Positive kernels for the spin-½ chain with Heisenberg couplings 4/(r + 1)² and short-range Heisenberg bonds

Each site n ∈ ℤ has a spin Sₙ of length ½ (ħ = 1), and

H = Σₙ Σᵣ J(r) Sₙ·Sₙ₊ᵣ + Σₙ [−0.5 Sₙ·Sₙ₊₁],

with J(r) = 4/(r + 1)² for every r ≥ 1. Bound the ground-state energy per site, e, with no cut-off on the range.

Bounds are rounded outwards (lower ones down, upper ones up), and each term of a lower bound, such as the self-energy, is rounded down. Gaps and percentages come from the printed numbers.

For a block of ℓ adjacent spins with total spin T, let Q(ℓ) = T² ≥ 0. Summed over positions, it holds each pair at distance r < ℓ with weight 2(ℓ − r), and each Sₙ² with weight ℓ. Since J = 1, 4/9, 1/4, 4/25, 1/9, 4/49, … is convex, the numbers a(ℓ) = [J(ℓ − 1) − 2J(ℓ) + J(ℓ + 1)]/2 are positive: a(4) = 37/1800, a(5) ≈ 0.00971, a(6) ≈ 0.00517, a(7) ≈ 0.00301, …. Per site, the sum of a(ℓ)Q(ℓ) over ℓ ≥ 4 is ½G(0) Sₙ² + Σᵣ G(r) Sₙ·Sₙ₊ᵣ, where G equals J for r ≥ 3 and continues inwards along a straight line, G(2) = 17/50, G(1) = 43/100 and G(0) = 13/25. G is called a positive kernel because this operator is nonnegative. Odd blocks have half-integer spin and Q ≥ 3/4, so it is even at least (3/4)[a(5) + a(7) + …] ≥ 0.0115.

Taking that operator out of H leaves J − G = 57/100 at r = 1 and 47/450 at r = 2, the short-range terms, and the self-energy −(13/50) Sₙ² = −39/200. Apart from that constant, this is the sum of the translates of

K = (7/200) (S₁·S₂ + S₂·S₃) + (47/450) S₁·S₃,

and so at least K's lowest level per site. The sectors of K begin at −47/600 ≈ −0.07833 for total spin ½ (2 multiplets) and 157/3600 ≈ 0.044 for 3/2 (1). So e ≥ −0.0784 − 0.195 + 0.0115 = −0.2619.

A matrix-product state of bond dimension 24, with blocks of over 49 spins bounded piecewise by Cauchy–Schwarz, gives e ≤ −0.1965. It has ⟨Q(4)⟩ = 0.83, ⟨Q(5)⟩ = 0.91, ⟨Q(6)⟩ = 0.94, ⟨Q(7)⟩ = 0.91 and ⟨Q(12)⟩ = 0.91. Its Σ a(ℓ)[⟨Q(ℓ)⟩ − min Q(ℓ)] over 4 ≤ ℓ ≤ 49 is 0.028, which is 43% of the gap from −0.1965 down to −0.2619.

Using only blocks with ℓ ≥ 6 gives G(0), …, G(4) ≈ 0.2585, 0.2290, 0.1995, 0.1701, 0.1406, so J − G ≈ 0.7710, 0.2449, 0.0799, 0.0194. Sharing each remaining term unevenly among its copies on five spins gives

K = 0.04 S₁·S₂ + 0.0955 S₂·S₃ + 0.0955 S₃·S₄ + 0.04 S₄·S₅ + 0.105 S₁·S₃ + 0.0349 S₂·S₄ + 0.105 S₃·S₅ + 0.03995 S₁·S₄ + 0.03995 S₂·S₅ + 0.0194 S₁·S₅.

The sectors of K begin at −0.1274 for total spin ½, −0.097 for 3/2 and 0.1538 for 5/2. So e ≥ −0.1274 − 0.0970 (self-energy) + 0.0042 (odd blocks) − 0.0001 (rounding of the couplings) = −0.2203.

Below, couplings that fit in a cluster are bounded by minimizing over density matrices with equal left and right marginals. The longer ones are each set to their least value, −0.75 J(r), or absorbed in a kernel that equals J at those distances. It is the straight line, or an optimized one that may hold any squares of weighted sums of 25 adjacent spins and reweight the odd blocks. A gap is the distance to −0.1965 as a fraction of |e| ≈ 0.1965.

spins | ΣJ beyond the cluster | bond by bond | gap | straight line | gap | optimized | gap | its time
3 | 1.1 | −1.185 | 503% | −0.2618 | 33% | −0.253 | 29% | 0.09 s
4 | 0.89 | −0.998 | 408% | −0.2618 | 33% | −0.253 | 29% | 0.1 s
5 | 0.73 | −0.758 | 286% | −0.220 | 12% | −0.213 | 8.4% | 0.1 s
6 | 0.61 | −0.703 | 258% | −0.209 | 6.4% | −0.2058 | 4.7% | 0.1 s
7 | 0.53 | −0.624 | 218% | −0.207 | 5.3% | −0.2043 | 4.0% | 0.4 s
8 | 0.47 | −0.580 | 195% | −0.207 | 5.3% | −0.2043 | 4.0% | 0.3 s
9 | 0.42 | −0.523 | 166% | −0.2006 | 2.1% | −0.1992 | 1.4% | 0.6 s
10 | 0.38 | −0.500 | 154% | −0.2003 | 1.9% | −0.1992 | 1.4% | 8 s

Altogether −0.1992 ≤ e ≤ −0.1965. The lower bound comes from the table's optimized entry for ten spins, by a separate certificate that is not printed. On ten spins the optimized kernel leaves a gap of 0.0027, 112 times smaller than the 0.3035 from bounding far bonds one by one. The kernels there, and the uncertified means of Sₙ·Sₙ₊ᵣ, are:

r | J | straight-line G | optimized G | mean with the optimized G | in the trial state
0 | – | 0.086 | 0.096 | – | –
1 | 1.0 | 0.081 | 0.094 | −0.193 | −0.211
2 | 0.44 | 0.075 | 0.090 | −0.294 | −0.256
3 | 0.25 | 0.070 | 0.085 | 0.110 | 0.062
4 | 0.16 | 0.065 | 0.078 | 0.036 | 0.068
5 | 0.11 | 0.059 | 0.070 | −0.070 | −0.026
6 | 0.082 | 0.054 | 0.062 | 0.036 | −0.025
7 | 0.063 | 0.049 | 0.054 | 0.110 | 0.009
8 | 0.049 | 0.044 | 0.047 | −0.294 | 0.010
9 | 0.040 | 0.038 | 0.039 | −0.193 | −0.004